Delsarte–Yudin bounds for 17 particles on the sphere S² with the double-Gaussian potential exp(−1.5r²) − 0.25 exp(−0.375r²)

N = 17 classical particles lie on the unit sphere in ℝ³, and r is the chord between two. The energy E sums exp(−1.5r²) − 0.25 exp(−0.375r²) over all 136 pairs, and E₀ is its minimum. Particles may coincide.

Bounds are rounded outwards (lower ones down, upper ones up). Gaps and the slack on the trial come from the printed bounds, and shares of the slack are rounded so that they add up.

Write exp(−1.5r²) − 0.25 exp(−0.375r²) as f(t), with t = x·y = 1 − r²/2. The zonal polynomials of S² are P₁ = t, P₂ = (3t² − 1)/2, P₃ = (5t³ − 3t)/2, P₄ = (35t⁴ − 30t² + 3)/8, P₅ = (63t⁵ − 70t³ + 15t)/8, … By the addition theorem, each structure factor S_k = 1 + (2/17) Σ_pairs P_k(t) is a sum of squares. For h = Σ c_k P_k,
E = 144.5 c₀ − 8.5 h(1) + Σ_pairs (f − h) + 8.5 Σ_(k≥1) c_k S_k,
so E₀ ≥ 144.5 c₀ − 8.5 h(1) if h ≤ f and c₁, c₂, … ≥ 0. Numerically f = 0.0368 + 0.241 P₁ + 0.250 P₂ + 0.141 P₃ + 0.0568 P₄ + 0.0179 P₅ + 0.00469 P₆ + 0.00105 P₇ + 0.000204 P₈ + … No coefficient with 1 ≤ k ≤ 20 is below −10⁻⁵.

Linear programs find h, and interval arithmetic proves h ≤ f. The dual optimum (uncertified) gives a particle w partners at each contact point t, and its first negative S_k shows the least degree worth trying next.
degree | t (w) with w ≥ 0.01 | f(t) | lower bound | next S_k ≤ −0.002 (k ≤ 30) | seconds
1 | −0.063 (16) | −0.071 | −9.72 | S₂ = −6.9 | 0.04
2 | −1 (3.9), 0.244 (12.1) | −0.053, −0.038 | −5.71 | S₃ = −6.9 | 0.06
3 | −0.614 (7.8), 0.46 (8.2) | −0.067, 0.031 | −2.25 | S₄ = −4.1 | 0.04
4 | −1 (1.7), −0.365 (7.8), 0.547 (6.5) | −0.053, −0.073, 0.079 | −1.282 | S₅ = −3.2 | 0.05
5 | −0.814 (3.9), −0.155 (6.7), 0.594 (5.4) | −0.06, −0.074, 0.111 | −1.0350 | S₆ = −0.70 | 0.05
7 | −1 (0.53), −0.742 (3.9), −0.116 (6.3), 0.6 (5.3) | −0.053, −0.062, −0.073, 0.116 | −1.0222 | S₉ = −2.5 | 0.06
9 | −0.886 (2.1), −0.631 (2.7), −0.099 (6), 0.601 (5.2) | −0.057, −0.066, −0.073, 0.117 | −1.0211 | S₁₀ = −1.8 | 0.06
12 | −0.894 (1.6), −0.731 (2.4), −0.251 (3.8), 0.004 (3.1), 0.604 (5.1) | −0.057, −0.063, −0.074, −0.068, 0.119 | −1.0196 | S₁₇ = −0.050 | 0.08
30 | −0.898 (1.4), …, −0.298 (0.65), −0.234 (3.2), 0.008 (3), 0.604 (5.1) | −0.057, …, −0.074, −0.074, −0.068, 0.119 | −1.0196 | – | 0.1

The best of 300 descents has, numerically, the point group D5h, 3 kinds of site (10 + 5 + 2) and the Delaunay coordinations 5 (×12), 6 (×5). Its pairs lie at t = −1 (×1), −0.879 (×10), −0.809 (×5), −0.797 (×10), −0.604 (×10), −0.246 (×20), −0.169 (×10), −0.148 (×10), 0 (×10), 0.269 (×5), 0.309 (×5), 0.561 (×10), 0.604 (×10), 0.645 (×20), where f = −0.05330, −0.05753, −0.05998, −0.06041, −0.06693, −0.07439, −0.07405, −0.07375, −0.06830, −0.03282, −0.02308, 0.08837, 0.1194, 0.1527 (at the unrounded t). Its S_k start 0, 2.4×10⁻⁵, 0, 0.0033, 0.093, 0.25, 3.8, 1.8. Its verified energy gives −1.0196 ≤ E₀ ≤ −0.9978. Random positions average 5.001, so the correlation energy (the amount that the upper bound saves) is 5.999. Relative to the correlation energy, the gap is 145% at degree 1, 79% at 2, 21% at 3, 4.7% at 4, 0.62% at 5, 0.41% at 7, 0.39% at 9, 0.36% at 12 and 0.36% at 30.

A short certificate is exactly
h = 0.035433 + 0.23781 P₁ + 0.24509 P₂ + 0.13608 P₃ + 0.05191 P₄ + 0.01409 P₅ + 0.00224 P₆,
with h ≤ f proved on 13 subintervals. It has h(1) = 0.722653 against f(1) = 0.75, so E₀ ≥ −1.0225. Its slack on the trial is 0.0247. From unrounded values, the S_k supply 70.4% of that, including S₄ (5.9%), S₅ (45.2%) and S₆ (19.1%). The table shares out the rest, assigning the trial's pairs to the nearest local minimum of f − h.
t | P₁, P₂, P₃, P₄, P₅, P₆ | f | h | pairs | share of slack
−1 | −1, 1, −1, 1, −1, 1 | −0.053304 | −0.053307 | 11 | 1.4%
−0.742 | −0.742, 0.326, 0.092, −0.363, 0.412, −0.258 | −0.062317 | −0.062320 | 25 | 2.0%
−0.115 | −0.115, −0.48, 0.169, 0.326, −0.202, −0.229 | −0.073073 | −0.073076 | 50 | 5.0%
0.6 | 0.6, 0.04, −0.36, −0.408, −0.153, 0.172 | 0.115990 | 0.115989 | 50 | 21.2%

The same h gives E₀ ≥ 0.0177165N² − 0.3613265N for every N.
N | lower | upper
15 | −1.4337 | −1.3832
16 | −1.2458 | −1.2141
17 | −1.0225 | −0.9978
18 | −0.7638 | −0.7490
19 | −0.4696 | −0.4398